Two unequal rooms joined by one door

The hard box 0 < x < 3, 0 < y < 4 has a thin hard wall at x = 2, open for 0 < y < 1. Bound the lowest levels of the continuum −∇².

Bounds, including those on the lowest level's shift, are rounded outwards (lower ones down, upper ones up). Gaps, percentages and the shift come from the printed numbers.

Without the wall, the first levels are 25π²/144 = 1.713 and 13π²/36 = 3.564. With the door shut, the first is 5π²/16 = 3.084251. At energy E, the mode sin qy with q = mπ/4 has κ = √(q² − E), and with unit value at the wall and zero at both ends, its slope drops there by D = κ(coth 2κ + coth κ).

Weinstein's method lowers the levels by relaxing ψ = 0 on the wall to the single condition ∫gψ dy = 0. Take g = 3 on (1, 1.25) and 1 on (1.25, 4), so that G = ∫g sin qy dy = [3 cos(q) − 2 cos(5q/4) − cos(4q)]/q. At E = 2.95:

m | κ | D | G | G²/D ≤
1 | 1.527465i | −17.515 | 2.55944 | −0.3740
2 | 0.6947i | 0.9611 | −0.1494 | 0.0233
3 | 1.613 | 3.3645 | 0.3566 | 0.0378
4 | 2.6305 | 5.289 | −0.823 | 0.1281
5 | 3.5315 | 7.069 | −0.385 | 0.0210
6 | 4.3882 | 8.778 | −0.6043 | 0.0417
7 | 5.223 | 10.45 | 0.265 | 0.0068
8 | 6.044 | 12.09 | 0.318 | 0.0084
9 | 6.857 | 13.71 | 0.677 | 0.0335
10 | 7.664 | 15.33 | 0.108 | 0.0008

The later terms add at most 0.0503, for a total of at most −0.0223. A negative total means that the constraint removes the one level below E, so λ₁ ≥ 2.95. From above, let ψ solve −∇²ψ = Eψ in each room. Across the door it is piecewise linear, with 0 at the ends and 1 at 0.5. Its transform is F = [4 sin(q/2) − 2 sin(q)]/q². At E = 3.06:

m | κ | D | F | F²D ≤
1 | 1.563058i | −100.97 | 0.1889 | −3.602
2 | 0.7698i | 0.8182 | 0.336 | 0.093
3 | 1.5785 | 3.303 | 0.411 | 0.558
4 | 2.6095 | 5.2476 | 0.40528 | 0.862
5 | 3.516 | 7.038 | 0.3313 | 0.773
6 | 4.376 | 8.753 | 0.2174 | 0.414
7 | 5.212 | 10.42 | 0.097 | 0.099
9 | 6.849 | 13.70 | −0.059 | 0.048
10 | 7.657 | 15.31 | −0.078 | 0.094
11 | 8.460 | 16.92 | −0.0685 | 0.080

The modes that the table skips have F = 0. The later terms add at most 0.121, for a total of at most −0.46. This has the sign of ∫|∇ψ|² − Eψ², so λ₁ ≤ 3.06. With several functions of each kind the sums become matrices, whose negative eigenvalues count the levels. The first row below starts afresh, with a constant g on each piece of wall and a single hat function in each door, and later rows subdivide these, most finely near the wall's tips.

functions g, ψ | λ₁ | λ₂ | λ₃ | λ₄ | λ₁'s gap/shift | time
1, 1 | 2.85 to 3.06 | 3.71 to 4.84 | 6.62 to 7.76 | 6.70 to 9.51 | 480% | 0.1 s
4, 2 | 3.020 to 3.048 | 4.720 to 4.806 | 7.53 to 7.69 | 8.95 to 9.27 | 64% | 0.1 s
8, 5 | 3.0374 to 3.0419 | 4.770 to 4.790 | 7.586 to 7.632 | 9.081 to 9.155 | 10% | 0.2 s
16, 12 | 3.04006 to 3.04047 | 4.783 to 4.786 | 7.612 to 7.617 | 9.117 to 9.124 | 0.94% | 0.2 s

The shift of λ₁ from the shut room is 0.04378 to 0.04420, and the table divides by the first. That is 3.2% of what removing the wall would give, with 25% of it open.